The Ising ferromagnet in a field on a three-dimensional net with coordination 7, from its Lee–Yang zeros

The infinite net has sites A and B in each cell (r₁,r₂,r₃). The bonds are A–B, A–B(1,0,0), A–B(0,1,0), A–B(0,0,−1), A–B(1,1,0), A–B(1,0,−1), A–B(0,1,−1) and their translates, where a bare letter means cell 0. Relative to all spins up, each bond of unlike spins has weight u = e^(−2βJ) = 3/4, and each down spin z = e^(−2βh) = 1/4. Bound p = lim (ln Z)/N per site.

Bounds are rounded outwards (lower ones down, upper ones up), and the table's gaps come from the printed numbers.

By Lee and Yang all zeros lie at z = e^(iθ), so p is the mean of g(x) = ½ ln(9/16 + (1/4)x) over x = 2 − 2cos θ in [0, 4], and g's derivatives alternate in sign. The cluster expansion p = Σ bₖzᵏ gives cₖ = ⟨cos kθ⟩ = −k bₖ, and then ⟨x⟩ = 2 − 2c₁, ⟨x²⟩ = 6 − 8c₁ + 2c₂, and so on.

A cell has two sites of coordination 7, seven bonds, no triangles and twelve four-rings. Expanding the density of down spins on Weitz's tree of self-avoiding walks gives:
b₁ = u⁷, so c₁ ≈ −0.1335
b₂ = (7/2)u¹² − 4u¹⁴, so c₂ ≈ −0.07919
b₃ = 21u¹⁷ − 49u¹⁹ + (85/3)u²¹, so c₃ ≈ −0.05417
b₄ = 6u²⁰ + 137u²² − (2131/4)u²⁴ + 641u²⁶ − (503/2)u²⁸, so c₄ ≈ −0.04317
b₅ = 3u²³ + 102u²⁵ + 818u²⁷ − 5395u²⁹ + 10429u³¹ − 8487u³³ + (12651/5)u³⁵, so c₅ ≈ −0.03541
b₆ = 3u²⁶ + 99u²⁸ + (2207/2)u³⁰ + (7017/2)u³² − (100833/2)u³⁴ + (868333/6)u³⁶ − (371811/2)u³⁸ + (228895/2)u⁴⁰ − (165371/6)u⁴², so c₆ ≈ −0.03021

For k = 0, 1, …, the moments mₖ = ⟨xᵏ⟩ begin 1, 18571/8192, then about 6.90949, 23.1626, 81.2960, 293.141. The means of (4 − x)xᵏ begin 14197/8192, then about 2.15838, 4.47538, 11.3543, 32.0432. These means, and the rules and series below, use the unrounded cₖ.

A Gauss, Radau or Lobatto rule replaces the spectrum by a few weighted nodes with the same moments up to order K, fixing none, one or both ends of x's range as nodes. The others are the roots of a polynomial that is orthogonal under the weight which vanishes at those ends. The rule integrates a Hermite interpolant of g, whose remainder has one sign, so rules with a node at 0 give lower bounds and the others upper bounds.
K = 1: Lobatto gives 0.4333 g(0) + 0.5667 g(4) ≈ −0.125 + 0.126, so p ≥ 0.001.
   Gauss gives g(2.267), so p ≤ 0.061.
K = 2: Radau gives 0.25622 g(0) + 0.74378 g(3.0479) ≈ −0.073710 + 0.104507, so p ≥ 0.0307.
   Radau gives 0.62915 g(1.2454) + 0.37085 g(4) ≈ −0.0424 + 0.0828, so p ≤ 0.0404.
K = 3: Lobatto gives 0.173023 g(0) + 0.540325 g(2.0735) + 0.286652 g(4) ≈ −0.04978 + 0.02101 + 0.06396, so p ≥ 0.0351.
   Gauss, from the roots of x² − 4.23589x + 2.69313, gives 0.44435 g(0.77908) + 0.55565 g(3.4568) ≈ −0.06177 + 0.09873, so p ≤ 0.0370.
K = 4: Radau, from the roots of x² − 5.0870284x + 5.2873239, gives 0.12571 g(0) + 0.41727469 g(1.4562513) + 0.457013 g(3.63078) ≈ −0.036165 − 0.015913 + 0.088065, so p ≥ 0.03598.
   Radau, from the roots of x² − 3.234306x + 1.445723, gives 0.33611 g(0.53574) + 0.436955 g(2.69857) + 0.226937 g(4) ≈ −0.060799 + 0.046493 + 0.050640, so p ≤ 0.03634.

Gaps are relative to the last row's midpoint, p ≈ 0.0362.
K | p ≥ | p ≤ | gap/p
5 | 0.036138 | 0.036211 | 0.20%
6 | 0.036170 | 0.036186 | 0.044%
7 | 0.0361766 | 0.0361800 | 0.0094%
These rules and 7 exact moments took 2 s. The cluster expansion begins with about 0.03337 + 0.002475 + 0.0002822 + 4.215×10⁻⁵ ≈ 0.03617. Over a range of z, until the bounds grow wide, K = 7 gives:
z | p ≥ | p ≤
1/10 | 0.013763 | 0.013764
1/4 | 0.036176 | 0.036180
1/2 | 0.07948 | 0.08023
3/4 | 0.126 | 0.143

The magnetization is M = ⟨(15/16)/(9/16 + (1/4)x)⟩. That function's derivatives have the opposite signs, so the K = 7 rules swap sides and give 0.921217 ≤ M ≤ 0.921270. Using only |cₖ| ≤ 1 beyond order 7 would leave a gap of 4.9×10⁻⁶ in p, 1.4 times the one in the row K = 7.